Sharing out the kinetic energy in H₁₄¹³⁺ as a 7-pointed star

Nuclei 1–7 (charge 1) are at height z = 0, 0.575 from the z axis, at azimuths 0°, 360/7°, …, 2160/7°; nuclei 8–14 (charge 1) are at height z = 0, 0.775 from the z axis, at azimuths 180/7°, 540/7°, …, 2340/7°. They are held fixed. An electron in ℝ³, at distances r₁, …, r₁₄ from them, has H = −½Δ − 1/r₁ − … − 1/r₁₄ in atomic units. How well do fragments of fewer than 14 nuclei bound its ground energy E from below?

Bounds are rounded outwards (lower ones down, upper ones up). Gaps, and the percentages of them closed, come from the printed bounds.

The point group D₇h makes the sites within {1–7} and {8–14} equivalent. The distances are
site | to 1–7 | to 8–14
1 | 0.499 (×2), 0.899 (×2), 1.12 (×2) | 0.358 (×2), 0.856 (×2), 1.22 (×2), 1.35
8 | 0.358 (×2), 0.856 (×2), 1.22 (×2), 1.35 | 0.673 (×2), 1.21 (×2), 1.51 (×2)

If H is an average of Hamiltonians with charges on fewer sites, E is at least the average of their ground energies, since H's ground state is a trial state for each of these fragments. If each fragment's weight is shared among its images under D₇h, it's enough to match the total charges 7 on {1–7} and 7 on {8–14}. Single atoms do best with charge 14 each and the weights 1/2 and 1/2, which gives E ≥ −98. For more sites, a search with linear programs picks weights, and charges in steps of 1. Beyond pairs it skips some sets of sites, favouring the most spread out. Pairs are certified in spheroidal coordinates, larger fragments by Birman–Schwinger.

With nearest-neighbour pairs:
−½Δ − 7/r₁ − 7/r₈ (sites 0.358 apart) ≥ −48.64, weight 1
Its images average to H, so E ≥ −48.64.

With all pairs:
−½Δ − 7/r₁ − 7/r₁₁ (sites 1.35 apart) ≥ −29.73, weight 1
Its images average to H, so E ≥ −29.73.

With triples:
−½Δ − 5/r₁ − 5/r₃ − 5/r₁₂ (sites 0.899, 1.22, 1.22 apart) ≥ −23.24, weight 7/15
−½Δ − 4/r₁ − 4/r₁₀ − 4/r₁₂ (sites 1.22, 1.22, 1.21 apart) ≥ −15.55, weight 1/3
−½Δ − 5/r₁ − 5/r₁₀ − 5/r₁₂ ≥ −21.46, weight 1/5
The charges add up: (7/15)(10) + (1/3)(4) + (1/5)(5) = 7 on {1–7}; (7/15)(5) + (1/3)(8) + (1/5)(10) = 7 on {8–14}. So E ≥ −(7/15)(23.24) − (1/3)(15.55) − (1/5)(21.46) ≥ −20.33.

With quadruples:
−½Δ − 3/r₁ − 3/r₃ − 3/r₁₁ − 3/r₁₃ (sites 0.899, 1.35, 0.856, 0.856, 1.35, 1.21 apart) ≥ −15.05, weight 1/2
−½Δ − 4/r₁ − 4/r₃ − 4/r₁₁ − 4/r₁₃ ≥ −21.75, weight 1/2
The charges add up: (1/2)(6) + (1/2)(8) = 7 on {1–7}; (1/2)(6) + (1/2)(8) = 7 on {8–14}. So E ≥ −(1/2)(15.05) − (1/2)(21.75) ≥ −18.40.

All 14 nuclei together, with 18 Sturmian shells each, give −17.3703 ≤ E ≤ −17.3681 in 3.8 s. Gaps are measured from −17.3681.
fragments | site sets tried | lower | gap/(−E) | previous gap closed | added time
atoms | 2 | −98 | 464% | – | –
nearest-neighbour pairs | 1 | −48.64 | 180% | 61% | 70 ms
all pairs | 10 | −29.73 | 71% | 60% | 0.6 s
triples | 7 | −20.33 | 17% | 76% | 15 s
quadruples | 6 | −18.40 | 5.9% | 65% | 20 s

By weight, the chosen pairs are 1.35 apart, against 0.933 over all 91 pairs. Searching again without one pair and its equivalents takes −29.73 to −30.03 for {1,11}. The pair bound lets each fragment choose its own state, with these uncertified moments:
state | ⟨−½Δ⟩ | ⟨1/r⟩ at 1–7 | ⟨1/r⟩ at 8–14
{1,11}, charges 7, 7 | 24.3 | 3.86 | 3.86
all 14 | 3.4 | 1.64 | 1.33
On average they pay 24.3 of kinetic energy for 54.0 of attraction, where the real state pays 3.4 for 20.8.